The hyperfine ground state of a colour centre with 9 nuclei

A spin 1, S₁, has H = Σ A S₁·I (model values, MHz) with 1 × ²⁹Si (I = 1/2, A = 24), 3 × ¹³C (I = 1/2, A = 12), 3 × ¹³C (I = 1/2, A = 1) and 2 × ¹³C (I = 1/2, A = −20). Bound the lowest energy E₀.

Bounds are rounded outwards (lower ones down, upper ones up), term by term in the sums for δ. Errors come from the printed bounds.

E₀ is at least the sum of the minima of H's parts, and for spins a ≤ b a dot product lies between −a(b+1) and ab. Nucleus by nucleus, E₀ ≥ −24×(1/2)×(1 + 1) − 3×12×(1/2)×(1 + 1) − 3×1×(1/2)×(1 + 1) − 2×20×1×(1/2) = −83.

Call the groups' total spins S₂ to S₅. A star of bonds has no sign problem, so by Perron–Frobenius the ground state has each at its largest size, K = 1/2 for S₂, 3×1/2 = 3/2 for S₃, 3×1/2 = 3/2 for S₄ and 2×1/2 = 1 for S₅. Lieb–Mattis gives its total spin, S = |1/2 + 3/2 + 3/2 − 1 − 1| = 3/2. The collinear state gives E₀ ≤ −1×(24×1/2 + 12×3/2 + 1×3/2 + 20×1) = −51.5, and group by group E₀ ≥ −24×(1/2)×(1 + 1) − 12×1×(3/2 + 1) − 1×1×(3/2 + 1) − 20×1×1 = −76.5.

Slice the couplings into nested layers, each with one coupling to a sum of spins S(…):
  12 S₁·S₂ ≥ −12×(1/2)×(1 + 1) = −12
  11 S₁·S(2,3) ≥ −11×1×(2 + 1) = −33
  S₁·S(2,3,4) ≥ −1×1×(7/2 + 1) = −4.5
  −20 S₁·S₅ ≥ −20×1×1 = −20
So E₀ ≥ −69.5.

The negative couplings give at least −20, and the positive ones can be treated better. Split S₁ into 2 spins 1/2, and minimize each alone. For spin 1/2 and A > 0 the ground state has every group up and the central spin down, mixed with single flip-flops. Its energy is −ΣAK/2 − δ, where the secular equation reads δ = Σ A²K/(2ΣAK + 2δ − A). Here 2ΣAK = 63 and A²K = 24²×1/2 = 288, 12²×3/2 = 216, 1²×3/2 = 1.5. The right side falls with δ, so upper and lower bounds alternate, starting from half the largest A:
  δ ≤ 12 gives δ ≥ 288/63 + 216/75 + 1.5/86 ≥ 4.571 + 2.88 + 0.017 = 7.468
  δ ≥ 7.468 gives δ ≤ 288/53.936 + 216/65.936 + 1.5/76.936 ≤ 5.34 + 3.276 + 0.02 = 8.636
  δ ≤ 8.636 gives δ ≥ 288/56.272 + 216/68.272 + 1.5/79.272 ≥ 5.1179 + 3.1638 + 0.0189 = 8.3006
  δ ≥ 8.3006 gives δ ≤ 288/55.6012 + 216/67.6012 + 1.5/78.6012 ≤ 5.1798 + 3.1953 + 0.0191 = 8.3942
So E₀ ≥ −20 − 2×(63/4 + 8.3942) = −68.2884.

From above, couple spins of sizes a and b to c (a ⊗ b → c), step by step. In a coupled state Sᵢ acts as gᵢS(X) (projection theorem), with g = 1 at first. Joining X to Y adds the energy G times the product S(X)·S(Y), where G = Σ A gᵢgⱼ over the bonds between them:
  Align S(1,5) to 2: g = 1/2, inner bonds −20×1 = −20.
  Align S(2,3) to 2: g = 1/4 for spin 1/2 and 3/4 for spin 3/2.
  S(1,5) with S(2,3), 2 ⊗ 2 → 0: product (0 − 6 − 6)/2 = −6, G = 24×(1/4)×(1/2) + 12×(1/2)×(3/4) = 7.5, energy −45.
So E₀ ≤ −20 − 45 = −65, with S = 3/2 carried by S₄.

Diagonalizing 43 states certifies −65.907 ≤ E₀ ≤ −65.906 MHz. Measured from the upper end, and relative to the 14.406 that it gains below the collinear state, the errors are 119% for nuclei, 74% for groups, 25% for layers, 17% for δ and 6.3% for the coupled state. At total Sᶻ = 3/2, ⟨Sᶻ⟩ ≈ −0.239 for S₁, 0.115 for S₂, 0.433 for S₃, 1.474 for S₄ and −0.283 for S₅.